Quantum bond vibrations in a C₁₃H₇⁺ skeleton with two four-membered rings and two six-membered rings

In a Su–Schrieffer–Heeger model without Coulomb terms, 12 π electrons in all, each of spin ½, move on 13 carbon atoms, bonded along 1–2–3–4–1, 2–8–7–6–5–3, 5–13–12–11–10–6, 7–9–10. The one-electron matrix h has −t on each of the 16 bonds, and each t is the coordinate of its own untruncated oscillator, with the potential (t − 1)²/κ and the quantum ω. In units of an unstrained bond's hopping, κ = 0.5 and ω = 0.2. Enclose the ground energy E, counted from the free oscillators' zero-point energy.

Bounds are rounded outwards (lower ones down, upper ones up), and both terms of a bond's energy are rounded so as to lower it. The tables' gaps come from the printed numbers.

At t = 1, det(x + h) = x(x¹² − 16x¹⁰ + 91x⁸ − 227x⁶ + 247x⁴ − 98x² + 4). The occupied Hückel levels are −2.591, −2.092, −1.645, −1.160, −0.903, −0.214, which before rounding give −17.209. A Lewis structure that doubles 2–8, 3–4, 5–13, 6–10, 7–9, 11–12, at t = 1.5, gives E ≤ −6·2.5 = −15.

At any geometry the electrons' energy is at least −tr|X| − μ, with X = h − μ, and tr|X| ≤ tr(A + XA⁻¹X)/2 for every matrix A > 0. That is quadratic in the t's, so H lies above a set of softened harmonic oscillators. For μ = 0 and a diagonal A, each atom adds −A/2. A bond gains −ct², with c the mean of 1/A on its two atoms, and its ground energy is −c/(1 − κc) + (ω/2)(√(1 − κc) − 1).
A = 2.1, as in McClelland's bound, gives E ≥ −13·1.05 − 16(0.625 + 0.0128) = −23.8548. Better, take A = 1.9 on the seven atoms with two bonds and 2.3 on the six atoms with three bonds:
three bonds of type 2–2: c = 10/19, 1 − κc = 14/19, energy −0.7143 − 0.0142
eight bonds of type 2–3: c = 210/437, 1 − κc = 332/437, energy −0.6326 − 0.0129
five bonds of type 3–3: c = 10/23, 1 − κc = 18/23, energy −0.5556 − 0.0116
So E ≥ −(7·1.9 + 6·2.3)/2 − 3·0.7285 − 8·0.6455 − 5·0.5672 = −23.7355.

From above, relaxing the bonds to t = 1 + κp, with p the bond order, moves the levels to −3.26, −2.61, −2.13, −1.49, −1.21, −0.46, at an elastic cost of 2.578. From the unrounded levels, that determinant gives E ≤ −19.746, and mixing in states with one phonon and one electron–hole pair gives E ≤ −19.844 (30 ms). The unrounded levels' HOMO–LUMO gap goes from 0.214 to 0.458. The tables give upper minus lower bound relative to the upper bound's gain over Hückel, here 2.635. The choice A = |X|, with μ at the Fermi level, makes the inequality exact at one geometry. At the relaxed one its diagonal is 1.49, 1.89, 1.75, 1.57, 2.07, 1.77, 1.93, 1.69, 1.34, 1.95, 1.69, 1.77, 1.67. The first two rows are worked above, and the last bound is a separate certificate with a full matrix A.
A | E ≥ | gap
a number | −23.8548 | 152%
by number of bonds | −23.7355 | 148%
|X| with every t ≈ 1.27 | no bound: the oscillators are unstable | undefined
|X| at the relaxed geometry | no bound: the oscillators are unstable | undefined
optimized (20 ms) | −20.269 | 16%

The optimized A leaves frequencies of 0.39, 0.44, 0.61, 0.65, 0.69, 0.70, 0.71, 0.73, 0.75, 0.77, 0.79, 0.84, 0.85, 0.87, 0.89, 0.89 times ω. Against the determinant it loses 0.523, 15% of that in the potential's minimum and 85% in zero-point energy, while the phonon admixture gains 0.098. Uncertified:
bonds | Hückel p | relaxed t | mean t in the lower bound
1–2 | 0.28 | 1.09 | 1.15
1–4 | 0.78 | 1.44 | 1.38
2–3 | 0.48 | 1.27 | 1.22
2–8 | 0.72 | 1.37 | 1.35
3–4 | 0.35 | 1.14 | 1.18
3–5 | 0.55 | 1.28 | 1.26
5–6 | 0.58 | 1.29 | 1.29
5–13 | 0.49 | 1.24 | 1.25
6–7 | 0.33 | 1.17 | 1.17
6–10 | 0.48 | 1.23 | 1.22
7–8 | 0.54 | 1.26 | 1.28
7–9 | 0.64 | 1.33 | 1.29
9–10 | 0.36 | 1.17 | 1.20
10–11 | 0.70 | 1.37 | 1.33
11–12 | 0.57 | 1.27 | 1.29
12–13 | 0.75 | 1.39 | 1.36

one change | range of relaxed t | E ≥, relaxed A | E ≥, optimized A | E ≤ | gap
ω = 0.03 | as above | unstable | −19.851 | −19.763 | 3.4%
ω = 0.3 | as above | unstable | −20.482 | −19.884 | 22%
ω = 0.5 | as above | unstable | −20.871 | −19.952 | 34%
ω = 1 | as above | unstable | −21.721 | −20.082 | 57%
κ = 0.1 | 1.03 to 1.08 | −17.872 | −17.855 | −17.735 | 23%
κ = 0.2 | 1.05 to 1.16 | −18.522 | −18.473 | −18.261 | 20%
κ = 0.3 | 1.07 to 1.25 | −19.173 | −19.078 | −18.788 | 18%
κ = 1.2 | 1.14 to 2.11 | unstable | −24.403 | −23.582 | 13%
κ = 1.5 | 1.16 to 2.40 | unstable | −26.191 | −25.205 | 12%